Bounds on the charge gap of a C₁₂H₁₂ non-Kekulé diradical with one pentagon in the Hubbard model

The molecule is C₁₂H₁₂, with the SMILES [CH2]C([CH2])=C(C=C)C1=CC(=C)C=C1. Its 12 carbons, numbered in that order, have one π orbital each, and the 12 bonds are 1–2–3, 4–5–6, 7–8–9–10, 11–12, 2–4, 4–7, 7–12 and 9–11. The Hamiltonian is H = −t Σ hᵢⱼ + U Σ nᵢ↑nᵢ↓, where hᵢⱼ = Σσ (c†ᵢσ cⱼσ + h.c.) hops along a bond. Here t = 1 and U = 4, so energies are in units of t.

E(N) is the lowest energy of this finite lattice model with N π electrons and any spin. We bound Δ = E(13) + E(11) − 2E(12), the model's ionization energy less its electron affinity.

Bounds are rounded outwards (lower ones down, upper ones up). Differences and percentages come from the printed numbers.

The Hückel levels are −2.3230, −1.8794, −1.2292, −1, −0.6659, 0 (twice), 0.3473, 1.1576, 1.5321, 1.8491 and 2.2114, so 12 free electrons leave an open shell, with two in the two orbitals at 0.

energy | N = 11 | N = 12 | N = 13 | second difference
free electrons | −14.1950 | −14.1950 | −14.1950 | 0.0000
least interaction energy | 0 | 0 | 4 | 4
best determinant found (upper bounds) | −6.285 | −5.192 | −2.485 | 1.614
Lanczos vector (upper bounds) | −7.765 | −6.512 | −3.914 | 1.345

The Lanczos vectors have spins 1/2, 1 and 1/2. To prove Δ > 0, lower bounds on E(11) and E(13) must add up to more than 2×(−6.512) = −13.024. For each N we minimize ⟨H⟩ over moments for which ⟨A†B⟩ is a positive semidefinite matrix and ⟨A†(Σnᵢ − N)⟩ = 0, averaging over the symmetry (1↔3), and verify the dual solution in interval arithmetic. For N = 11 and 13 every multiplet has a member with total Sᶻ = ½, so that is fixed too. Rung 0 draws A and B from 1, cᵢσ, nᵢ, nᵢ↑nᵢ↓, cᵢ↑cᵢ↓ and the spins Sᵢ, and each later rung adds a family, all together with adjoints, spin-rotated images and i ↔ j.

rung | added | most moments | seconds | E(11) ≥ | E(12) ≥ | E(13) ≥ | Δ ≥ | Δ ≤
0 | – | 758 | 1.7 | −14.163 | −14.131 | −10.195 | −11.334 | 16.583
1 | nᵢ↓cᵢ↑ on the 12 atoms | 1092 | 2.7 | −9.114 | −7.800 | −5.201 | −1.291 | 3.921
2 | Sᶻᵢcⱼ↑ + S⁻ᵢcⱼ↓ on the 12 bonds | 2353 | 20 | −8.413 | −7.068 | −4.528 | 0.083 | 2.457
3 | c†ⱼ↓cᵢ↑cᵢ↓ on the 12 bonds | 4284 | 100 | −8.368 | −7.054 | −4.490 | 0.166 | 2.429

Rung 2 is the first to prove Δ > 0. By the last, 12 electrons are favoured over both 11 and 13 for every chemical potential between −6.512 + 8.368 = 1.856 and −4.490 + 6.512 = 2.022. The last brackets on the three energies are 0.603, 0.542 and 0.576 wide, which makes that on Δ 2.263 wide, or 168% of the trial states' |Δ|.

Rung 2 gives these bounds when it is told less about the sector.

rung 2 with | E(11) ≥ | E(12) ≥ | E(13) ≥ | Δ ≥ | Δ ≤
no condition on Sᶻ | −8.446 | −7.068 | −4.554 | 0.024 | 2.457
only ⟨Σnᵢ⟩ = N | −8.446 | −7.068 | −4.554 | 0.024 | 2.457

These are some of the last rung's uncertified moments, with the symmetry-averaged trial states' in brackets.

moment | N = 11 | N = 12 | N = 13
⟨n₁⟩ | 0.945 (0.960) | 0.999 (0.999) | 1.040 (1.020)
⟨n₂⟩ | 0.905 (0.936) | 0.998 (0.999) | 1.074 (1.034)
⟨n₄⟩ | 0.862 (0.804) | 0.994 (0.995) | 1.102 (1.101)
⟨n₅⟩ | 0.925 (0.926) | 0.997 (0.999) | 1.060 (1.040)
⟨n₆⟩ | 0.942 (0.924) | 0.999 (0.999) | 1.042 (1.036)
⟨n₇⟩ | 0.892 (0.884) | 1.004 (1.001) | 1.135 (1.160)
⟨n₈⟩ | 0.893 (0.843) | 1.004 (1.013) | 1.125 (1.182)
Σ⟨nᵢ↑nᵢ↓⟩ | 0.784 (0.914) | 1.059 (1.121) | 1.798 (1.912)

For other values of U rung 2 gives:

U | E(11) | E(12) | E(13) | Δ ≥ | trial Δ | Δ ≤
1 | [−12.077, −11.966] | [−11.754, −11.608] | [−11.154, −11.018] | −0.015 | 0.232 | 0.524
2 | [−10.491, −10.190] | [−9.802, −9.482] | [−8.611, −8.296] | −0.138 | 0.478 | 1.118
8 | [−6.375, −5.463] | [−4.270, −3.727] | [1.567, 2.418] | 2.646 | 4.409 | 5.495
16 | [−4.907, −3.948] | [−2.270, −1.941] | [11.081, 11.981] | 10.056 | 11.915 | 12.573